A Delsarte–Yudin test of 32 mutually unbiased real bases in dimension 64 as a ground state of 1/r⁶ on ℝP⁶³

N = 2048 undirected axes in ℝ⁶⁴ act as classical particles. Two at an angle θ have the distance r = sin θ. The energy E sums 1/r⁶ over all 2096128 pairs, and E₀ is its minimum. The candidate is 32 of the 33 mutually unbiased bases that are known to exist here.

Bounds are rounded outwards (lower ones down, upper ones up). Unlike other decimals, differences from a bound (also as percentages) use its printed value.

A vector is orthogonal to the 63 others of its basis, and has squared overlap 1/64 with the 1984 in other bases.

With t = cos²θ, a pair has f(t) = 1/(1 − t)³. The zonal polynomials of ℝP⁶³ are P₁ = (64t − 1)/63, P₂ = (1496t² − 132t + 1)/1365, P₃ = (22848t³ − 4760t² + 204t − 1)/18291, … Decimals are calculated from unrounded values, and then rounded.
t | partners n | f | P₁ | P₂ | P₃
0 | 63 | 1 | −1/63 | 1/1365 | −1/18291
1/64 | 1984 | 262144/250047 | 0 | −17/33280 | 217/3567616
So E/N = ½ Σ n f = 1071.49187. The candidate's structure factors S_k = 1 + Σ n P_k are S₁ = 0, S₂ = 17/520, S₃ = 62279/55744, so it's a 1-design. Any configuration's S_k are sums of squares, and for h = Σ c_k P_k,
2E/N = 2048c₀ − h(1) + Σ n (f − h) + Σ_(k≥1) c_k S_k.
A bound needs h ≤ f and c₁, c₂, … ≥ 0.

Interpolating f at its own 0, 1/64, 1/64 gives Newton coefficients 1, 774208/250047, 6.32381531, and h = 29209/27783 + 3.49987049 P₁ + 5.77005876 P₂. It proves E₀/N ≥ 1071.3975, and misses the candidate by (c₂S₂)/2 ≈ 0.094.

With S₁ = 0 the 2047 partners have the mean t = 31/2047, so Jensen's inequality suggests a tangent nearby. At t = 1/66, f = 287496/274625 and f′ = 3.1889196, so the tangent is h = 1.04837745 + 3.13909273 P₁. The slack f − h = (4356/17850625)(t − 1/66)²(25873 − 34716t + 13068t²)/(1 − t)³ is nonnegative on [0, 1). Hence E₀/N ≥ (2048c₀ − h(1))/2 ≈ (2048 × 1.04837745 − 4.1874702)/2, and
1071.4447 ≤ E₀/N ≤ 1071.4919.

These bounds differ by 0.0472, which is 0.95% of the 4.98 saved over random positions. Of the slack, 96.9% comes from t = 0 and 3.1% from t = 1/64.